The transverse-field Ising model on a 14-site fragment of the square lattice, at Γ = 1

With Pauli matrices on 14 sites, H = C − Γ Σ Xᵢ and C = Σ J ZᵢZⱼ over 17 bonds:
J = 1 on the path 4–5–…–8, 1–2, 1–5, 2–3, 2–6, 3–7, 4–9, 5–10, 7–11, 8–12, 9–10, 9–13, 11–12, 12–14
Bound the lowest energy E₀.

Bounds are rounded outwards (lower ones down, upper ones up), and the values g(b) are rounded down before they are summed. Errors come from the printed bounds.

C is least, −17, in 2 configurations, such as {2,5,7,9,12} down. So −17 − 14×1 = −31 ≤ E₀ ≤ −17. Give each site half of its bonds' energy, of size at most ½Σ|J|. Xᵢ anticommutes with that, so E₀ ≥ −2×√(1² + 0.5²) − 6×√(1² + 1²) − 4×√(1² + 1.5²) − 2×√(1² + 2²) ≥ −22.405.

No off-diagonal element is positive, so E₀ ≥ min Hψ/ψ over configurations, for any ψ > 0 (Barta). Take ψ = r^(C/2) with r = 0.67. If flipping site i raises C by 2bᵢ, then Hψ/ψ = Σ g(bᵢ) with g(b) = −b/2 − 0.67ᵇ, which is at least −2.202 at b = 4, −1.801 at 3, −1.449 at 2, −1.17 at 1, −1 at 0, −0.993 at −1, −1.228 at −2, −1.825 at −3, −2.963 at −4. The worst configuration at each value of C:
C | configurations | down spins of the worst | Hψ/ψ
−17 | 2 | {2,5,7,9,12} | 2g(4) + 4g(3) + 6g(2) + 2g(1) ≥ −22.642
−15 | 4 | {1,3,4,6,8,10,11,13} | 2g(4) + 3g(3) + 6g(2) + 2g(1) + g(−1) ≥ −21.834
−13 | 38 | {1,2,5,7,9,12} | g(4) + 3g(3) + 6g(2) + 3g(1) + g(−2) ≥ −21.037
−11 | 90 | {2,5,7,9} | 2g(4) + 3g(3) + 4g(2) + g(1) + 2g(0) + g(−1) + g(−3) ≥ −21.591
−9 | 310 | {2,5,9,12} | g(4) + 3g(3) + 3g(2) + 3g(1) + 3g(0) + g(−4) ≥ −21.425
−7 | 722 | {1,3,4,6,10,13} | g(4) + 3g(3) + 4g(2) + g(1) + g(0) + g(−1) + 2g(−2) + g(−3) ≥ −20.845
−5 | 1390 | {2,7,12,13} | g(4) + 2g(3) + 3g(2) + 3g(1) + g(0) + g(−1) + 2g(−2) + g(−4) ≥ −21.073
−3 | 2450 | {2,5,9} | g(4) + 2g(3) + 3g(2) + 2g(1) + g(0) + g(−1) + 2g(−2) + g(−3) + g(−4) ≥ −21.728
−1 | 3186 | {2,5,9,13} | g(4) + g(3) + 3g(2) + 2g(1) + g(0) + 2g(−1) + 2g(−2) + g(−3) + g(−4) ≥ −20.92
1 | 3186 | {4,10,12,13} | 2g(3) + 2g(2) + 2g(1) + 3g(0) + 2g(−2) + 2g(−3) + g(−4) ≥ −20.909
3 | 2450 | {5,9} | g(4) + g(3) + 2g(2) + g(1) + g(0) + 2g(−1) + 3g(−2) + 2g(−3) + g(−4) ≥ −21.354
5 | 1390 | {9,12} | 2g(3) + 2g(1) + 4g(0) + 2g(−2) + 2g(−3) + 2g(−4) ≥ −21.974
7 | 722 | {4,10,13} | g(3) + 2g(2) + g(1) + g(0) + g(−1) + 4g(−2) + 3g(−3) + g(−4) ≥ −21.212
9 | 310 | {12,13} | g(3) + 2g(1) + 2g(0) + g(−1) + 4g(−2) + 2g(−3) + 2g(−4) ≥ −21.622
11 | 90 | {9} | g(3) + g(1) + 2g(0) + g(−1) + 4g(−2) + 3g(−3) + 2g(−4) ≥ −22.277
13 | 38 | {9,13} | g(1) + 2g(0) + 2g(−1) + 4g(−2) + 3g(−3) + 2g(−4) ≥ −21.469
15 | 4 | {13} | g(1) + 2g(−1) + 6g(−2) + 3g(−3) + 2g(−4) ≥ −21.925
17 | 2 | {} | 2g(−1) + 6g(−2) + 4g(−3) + 2g(−4) ≥ −22.58
So Barta's bound is E₀ ≥ −22.642.

The eigenvector certifies −20.34268 ≤ E₀ ≤ −20.34267. It has mean X ≈ 0.47, and weight ≈ 0.38 on the 2 minima of C. Optimized Barta and Rayleigh bounds, with sizes counted after symmetry, and errors from that upper end relative to the 3.34267 that it gains below −17:
  log ψ ∝ C (1 parameter): −22.634 (69%) and −19.557 (24%)
  a weight per bond (7 parameters): −22.435 (63%) and −19.659 (20%)
  + ZᵢZⱼ at distance 2 (16 parameters, 0.2 s): −20.878 (16%) and −20.091 (7.5%)
  + all ZᵢZⱼ (37 parameters, 0.2 s): −20.692 (10%) and −20.259 (2.5%)
  + any function of each bᵢ (42 parameters, 0.6 s): −20.524 (5.4%) and −20.296 (1.4%)
Minimizing ⟨H⟩ subject only to ⟨O†O⟩ ≥ 0 needs no enumeration. It gives −20.761 (13%; 118 moments) with O spanned by 1 and single Paulis, −20.761 (13%; 217 moments) with bond ZZ too and −20.390 (1.4%; 1165 moments, 0.9 s) with all bond strings.

The two simple lower bounds at other fields, each retuned:
Γ | anticommutation ≥ | r | Barta ≥ | E₀ ≤
0.25 | −17.42 | 0.443 | −17.63 | −17.21
3 | −45.69 | 0.8515 | −45.73 | −43.49
10 | −141.17 | 0.9514 | −141.18 | −140.42